BeB⁸⁺ at a bond length of 0.2: a lower bound from the local energy, built term by term

An electron moves around two fixed nuclei on the z axis: A, of charge 5, at z = −0.1, and B, of charge 4, at z = 0.1. The boron nucleus is A, not B. The electron's distances are a from A and b from B. E is the ground-state energy. In atomic units, without the constant Coulomb energy between A and B,
  H = −∇²/2 + V, with V = −5/a − 4/b.
A large variational calculation gives E ≈ −30.5325 (computed), and the continuum starts at 0. The task is to prove a lower bound without a basis set.

The configurations are |a − b| ≤ 0.2 ≤ a + b. Let c = (a² + b² − 0.04)/(2ab), the cosine of the angle between the directions to A and B. The lowest state is unique and has no nodes, so it is a function of a and b. With Δ = ∇²,
  |∇a|² = 1, |∇b|² = 1, ∇a·∇b = c, Δa = 2/a, Δb = 2/b.

The local energy of φ = exp(−S) is
  W = Hφ/φ = V + ΔS/2 − |∇S|²/2.
For any state ψ of this form, integration by parts gives ⟨ψ|H − W|ψ⟩ = ∫|∇ψ − ψ∇φ/φ|²/2 ≥ 0, so E ≥ inf W (Barta's inequality). Here S must be finite inside the region. It may have cusps, but no kink across a surface, which would add a delta function to W. W is concave in the coefficients of S, so optimizing them is a convex problem with one constraint for each configuration, and only a few constraints are active. Adding a multiple of f to S changes W at the rate Δf/2 − ∇S·∇f. It can raise the best bound by at most its coefficient times the sum of these rates, weighted by the active constraints' Lagrange multipliers. Limits are for ε → 0⁺. Where W diverges, the constraint is that its leading coefficient is not negative, and the rates are those of that coefficient. The rates use the printed coefficients. Multipliers and optimized values are only computed. The multipliers add up to 1, apart from those where W diverges, and negligible ones are left out. “Proved” means that W ≥ the bound, with its denominators cleared, was verified rigorously for all configurations by Bernstein subdivision. Proved bounds are rounded down, and the gaps and their percentages come from the bounds and E as printed.

Start with S = αa + βb, for which
  W = (α − 5)/a + (β − 4)/b − α²/2 − β²/2 − αβc.
With β = 4 and α = 5, E ≥ −40.5 is proved, which leaves a gap of 10 to the computed E.
At the optimum, the active constraints are:
  (1) a = 0.2, b = 0.4 (on the axis, on the side of A): W = −α²/2 − αβ − β²/2 + 5α + 5β/2 − 35, multiplier 1
  (2) a = 0.2 + ε, b = ε (at B): εW → β − 4, multiplier 6.5
  (3) a = ε, b = 0.2 + ε (at A): εW → α − 5, multiplier 4
Constraint (1) lies on a = b − 0.2, where
  W = (β − 4)/b − (α + β)²/2 + 5(α − 5)/(5b − 1).

Each new term comes from a scan of simple ones, with constants sized from the variational wave function. Every candidate in turn is added, with all the coefficients roughly optimized, and one is picked by how much of the gap it closes, with a penalty for a long Δf. The other candidates shown are sampled afterwards, favouring those that gain, but leaving out any that beat it or nearly tie. Pairs of the candidates shown are tried too, though some may be skipped. A pair is kept only if it looks clearly better than those tried that include the term picked and have no tiny coefficient. The search also tries dropping a term that it added earlier, or changing any constant in it. These tries are reported only when they are adopted.

Round 1. About 45 candidates are tried for a term γf, including these:
  f = b²/(0.1 + b), Δf = 6/(0.1 + b) − 6b/(0.1 + b)² + 2b²/(0.1 + b)³.
  f = ab/(0.2 + a + b), Δf = −(1 − 75a² + 50ab − 75b² − 250a³ − 250b³)/(5ab(1 + 5a + 5b)²).
  f = (a − b)²/(0.03 + (a − b)²), Δf = 24(3 − 525a² + 1050ab − 525b² + 2500a⁴ − 10000a³b + 15000a²b² − 10000ab³ + 2500b⁴)/(ab(3 + 100a² − 200ab + 100b²)³).
  f = ab/(0.5 + a + b), Δf = 2a/(b(0.5 + a + b)) + 2b/(a(0.5 + a + b)) + 2c/(0.5 + a + b) − 2a(2 + c)/(0.5 + a + b)² − 2b(2 + c)/(0.5 + a + b)² + 4ab(1 + c)/(0.5 + a + b)³.
  f = (a − b)², Δf = 12 − 4a/b − 4b/a − 4c.
  f = a², Δf = 6. It makes ε²W → −2γ² at a = 1/ε + 0.2, b = 1/ε, so γ = 0.
With all the coefficients optimized again:
  f | rates at (1), (2), (3) | weighted sum | best γ | bound
  b²/(0.1 + b) | −6.2, 0, 0 | −6.2 | no gain (meaning under about 1% of what is left to gain)
  ab/(0.2 + a + b) | −2.3, 0.5, 0.5 | 3.0 | 4.8 | −32.9
  (a − b)²/(0.03 + (a − b)²) | −6.1, −2.4, −2.4 | −31 | −0.19 | −35.8
  ab/(0.5 + a + b) | −1.8, 0.29, 0.29 | 1.2 | 7.0 | −36.2
  (a − b)² | −1, −0.4, −0.4 | −5.2 | −2.6 | −31.4
Keep (a − b)², so that S = αa + βb + γ(a − b)².
With γ = −2.6, β = 3.13 and α = 4.23, E ≥ −31.46 is proved, which leaves a gap of 0.93.
At the optimum, the active constraints are:
  (1) a = 0.144, b = 0.234 (on the side of A): multiplier 0.82
  (2) a = 0.2858, b = 0.09 (on the side of B): multiplier 0.18

Round 2. About 40 candidates are tried for a term δf, including these:
  f = ln(2 + a + b), Δf = 2/(a(2 + a + b)) + 2/(b(2 + a + b)) − 2(1 + c)/(2 + a + b)².
  f = ln(0.2 + a + b), Δf = 1/(ab).
  f = ln(0.4 + a − b), Δf = 2/(a(0.4 + a − b)) − 2/(b(0.4 + a − b)) + 2(c − 1)/(0.4 + a − b)².
  f = ln(0.5 + a² + b²), Δf = 8(77 + 50a² + 50b²)/(25(1 + 2a² + 2b²)²).
With all the coefficients optimized again:
  f | rates at (1), (2) | weighted sum | best δ | bound
  ln(2 + a + b) | −0.28, −0.29 | −0.28 | −0.66 | −31.25
  ln(0.2 + a + b) | −4.6, −5.7 | −4.8 | −0.15 | −30.71
  ln(0.4 + a − b) | 0.58, −13 | −1.9 | −0.078 | −31.32
  ln(0.5 + a² + b²) | 2.5, 0.15 | 2.1 | 0.33 | −30.80
Keep ln(0.2 + a + b), so that S = αa + βb + γ(a − b)² + δ ln(0.2 + a + b).
With δ = −0.153, γ = −2.6, β = 3.346 and α = 4.491, E ≥ −30.713 is proved, which leaves a gap of 0.18.
At the optimum, the active constraints are:
  (1) a = 0.125, b = 0.214 (on the side of A): multiplier 0.72
  (2) a = 1/ε, b = 1/ε + 0.2 (far away, on the axis, on the side of A): W → −α²/2 − αβ − β²/2, multiplier 0.15
  (3) a = 0.267, b = 0.067 (on the axis, on the side of B): multiplier 0.13
Constraint (3) lies on a = 0.2 + b, where
  W = (5β − 2γ − 20)/(5b) + (5α + 2γ − 25)/(1 + 5b) + 5δ/((1 + 5b)(0.4 + 2b)) + δ/(b(0.4 + 2b)) − 2δ/(0.4 + 2b)² − (α + β + 2δ/(0.4 + 2b))²/2.

Round 3. About 35 candidates are tried for a term ηf, including these:
  f = ln(0.2 + a² + b²), Δf = 4(16 + 25a² + 25b²)/(1 + 5a² + 5b²)².
  f = b/(0.1 + a), Δf = 2/(b(0.1 + a)) − 2b/(a(0.1 + a)²) − 2c/(0.1 + a)² + 2b/(0.1 + a)³.
  f = ln(0.05 + a² + b²), Δf = 16(19 + 100a² + 100b²)/(1 + 20a² + 20b²)².
  f = ln(0.4 + a − b).
With all the coefficients optimized again:
  f | rates at (1), (2), (3) | weighted sum | best η | bound
  ln(0.2 + a² + b²) | 7.7, 0, 1.2 | 5.7 | 0.0035 | −30.696
  b/(0.1 + a) | 2.1, 0, 17 | 3.7 | 0.0081 | −30.684
  ln(0.05 + a² + b²) | 11, 0, −5.0 | 7.3 | 0.0019 | −30.698
  ln(0.4 + a − b) | 0.51, 0, −19 | −2.1 | −0.075 | −30.576
Keep ln(0.4 + a − b), so that S = αa + βb + γ(a − b)² + δ ln(0.2 + a + b) + η ln(0.4 + a − b).
With η = −0.075, δ = −0.155, γ = −2.79, β = 3.169 and α = 4.651, E ≥ −30.577 is proved, which leaves a gap of 0.045.
At the optimum, the active constraints are:
  (1) a = 0.13, b = 0.21 (on the side of A): multiplier 0.49
  (2) a = 0.236, b = 0.101 (on the side of B): multiplier 0.29
  (3) a = 1/ε, b = 1/ε + 0.2 (far away, on the axis, on the side of A): W → −α²/2 − αβ − β²/2, multiplier 0.15
  (4) a = 0.07, b = 0.27 (on the axis, on the side of A): multiplier 0.07

Round 4. About 35 candidates are tried for a term ζf, including these:
  f = ln(0.25 + a − b), Δf = 2/(a(0.25 + a − b)) − 2/(b(0.25 + a − b)) + 2(c − 1)/(0.25 + a − b)².
  f = ab/(2 + a + b), Δf = 2a/(b(2 + a + b)) + 2b/(a(2 + a + b)) + 2c/(2 + a + b) − 2a(2 + c)/(2 + a + b)² − 2b(2 + c)/(2 + a + b)² + 4ab(1 + c)/(2 + a + b)³.
  f = (a − b)⁵, Δf = 10(a − b)⁴/a − 10(a − b)⁴/b + 40(1 − c)(a − b)³.
  f = b²/(1 + b), Δf = 6/(1 + b) − 6b/(1 + b)² + 2b²/(1 + b)³.
  f = (a − b)³, Δf = −6a²/b + 30a + 6b²/a − 30b − 12ac + 12bc.
  f = b²/(0.2 + b²), Δf = −10(5b² − 3)/(1 + 5b²)³.
  f = a²/(0.2 + a²), Δf = −10(5a² − 3)/(1 + 5a²)³.
With all the coefficients optimized again:
  f | rates at (1), (2), (3), (4) | weighted sum | best ζ | bound
  ln(0.25 + a − b) | −11, −17, 0, 210 | 4.4 | 0.0032 | −30.566
  ab/(2 + a + b) | 0.28, 0.50, −3.9, 1.0 | −0.23 | −0.085 | −30.562
  (a − b)⁵ | −0.0059, 0.013, 0, 0.085 | 0.0068 | 3.0 | −30.558
  b²/(1 + b) | 0.67, 1.5, −7.8, −0.86 | −0.47 | −0.019 | −30.569
  (a − b)³ | −0.262, 0.0679, 0, 1.27 | −0.020 | −0.086 | −30.575
  b²/(0.2 + b²) | 1.4, 7.5, 0, −5.3 | 2.5 | 0.0044 | −30.568
  a²/(0.2 + a²) | 5.2, −1.5, 0, 9.0 | 2.7 | 0.0042 | −30.567
Keep (a − b)⁵, so that S = αa + βb + γ(a − b)² + δ ln(0.2 + a + b) + η ln(0.4 + a − b) + ζ(a − b)⁵.
With ζ = 3, η = −0.095, δ = −0.1555, γ = −2.856, β = 3.1163 and α = 4.7014, E ≥ −30.559 is proved, which leaves a gap of 0.027.
At the optimum, the active constraints are:
  (1) a = 0.125, b = 0.214 (on the side of A): multiplier 0.43
  (2) a = 0.214, b = 0.123 (on the side of B): multiplier 0.29
  (3) a = 1/ε, b = 1/ε + 0.2 (far away, on the axis, on the side of A): W → −α²/2 − αβ − β²/2, multiplier 0.15
  (4) a = 0.07, b = 0.27 (on the axis, on the side of A): multiplier 0.07
  (5) a = 0.27, b = 0.07 (on the axis, on the side of B): multiplier 0.06

Round 5. About 35 candidates are tried for a term κf, including these:
  f = a²/(0.2 + a²).
  f = b²/(0.1 + b).
  f = b²/(1 + b).
  f = ab/(2 + a + b).
  f = (a − b)²/(0.01 + (a − b)²), Δf = 8(1 − 375a² + 750ab − 375b² + 2500a⁴ − 10000a³b + 15000a²b² − 10000ab³ + 2500b⁴)/(ab(1 + 100a² − 200ab + 100b²)³).
With all the coefficients optimized again:
  f | rates at (1), (2), (3), (4), (5) | weighted sum | best κ | bound
  a²/(0.2 + a²) | 5.6, 0.23, 0, 9.0, −5.3 | 2.8 | 0.0042 | −30.5499
  b²/(0.1 + b) | 0.50, 3.4, −7.8, −3.1, 6.6 | 0.21 | 0.0053 | −30.5570
  b²/(1 + b) | 0.62, 1.4, −7.8, −0.86, 1.7 | −0.46 | −0.017 | −30.5521
  ab/(2 + a + b) | 0.30, 0.34, −3.9, 1.0, 1.0 | −0.23 | −0.085 | −30.5439
  (a − b)²/(0.01 + (a − b)²) | −40, −49, 0, −17, −17 | −34 | −0.000078 | −30.5557
Keep ab/(2 + a + b), so that S = αa + βb + γ(a − b)² + δ ln(0.2 + a + b) + η ln(0.4 + a − b) + ζ(a − b)⁵ + κab/(2 + a + b).
With κ = −0.09, ζ = 3, η = −0.0949, δ = −0.1628, γ = −2.8643, β = 3.1355 and α = 4.7202, E ≥ −30.5444 is proved, which leaves a gap of 0.012.
At the optimum, the active constraints are:
  (1) a = 0.282, b = 0.367 (on the side of A): multiplier 0.54
  (2) a = 0.1, b = 0.188 (on the side of A): multiplier 0.21
  (3) a = 0.189, b = 0.098 (on the side of B): multiplier 0.2
  (4) a = 0.03, b = 0.23 (on the axis, on the side of A): multiplier 0.03
  (5) a = 0.23, b = 0.03 (on the axis, on the side of B): multiplier 0.02

Round 6. About 30 candidates are tried for a term νf, including these:
  f = ln(0.25 + a − b).
  f = a²/(0.05 + a²), Δf = −40(20a² − 3)/(1 + 20a²)³.
  f = a²/(0.2 + a²).
  f = 1/(a² + b²), Δf = −12/(a² + b²)² + 8a²/(a² + b²)³ + 8b²/(a² + b²)³ + 16abc/(a² + b²)³.
With all the coefficients optimized again:
  f | rates at (1), (2), (3), (4), (5) | weighted sum | best ν | bound
  ln(0.25 + a − b) | −2.7, −14, −22, 580, −64 | 7.3 | 0.0013 | −30.5404
  a²/(0.05 + a²) | −10.2, 18.7, −1.66, 48.3, −11.0 | −0.68 | no gain
  a²/(0.2 + a²) | −5.4, 8.3, 2.9, 13, −3.5 | −0.27 | no gain
  1/(a² + b²) | 220, 330, 410, 950, 950 | 320 | 0.0000026 | −30.5433
Keep ln(0.25 + a − b), so that S = αa + βb + γ(a − b)² + δ ln(0.2 + a + b) + η ln(0.4 + a − b) + ζ(a − b)⁵ + κab/(2 + a + b) + ν ln(0.25 + a − b).
With ν = 0.0013, κ = −0.09, ζ = 3, η = −0.1043, δ = −0.163, γ = −2.876, β = 3.11844 and α = 4.7372, E ≥ −30.5407 is proved, which leaves a gap of 0.0082.

In all, S = 4.7372a + 3.11844b − 2.876(a − b)² − 0.163 ln(0.2 + a + b) − 0.1043 ln(0.4 + a − b) + 3(a − b)⁵ − 0.09ab/(2 + a + b) + 0.0013 ln(0.25 + a − b)
gives E ≥ −30.5407. The gap is 0.082% of the first one, and 0.027% of the binding energy. Optimized, all the terms give −30.5404, and leaving out one that was added earlier would give:
  without (a − b)²: −31.31
  without ln(0.2 + a + b): −30.94
  without ln(0.4 + a − b): −30.611
  without (a − b)⁵: −30.5520
  without ab/(2 + a + b): −30.554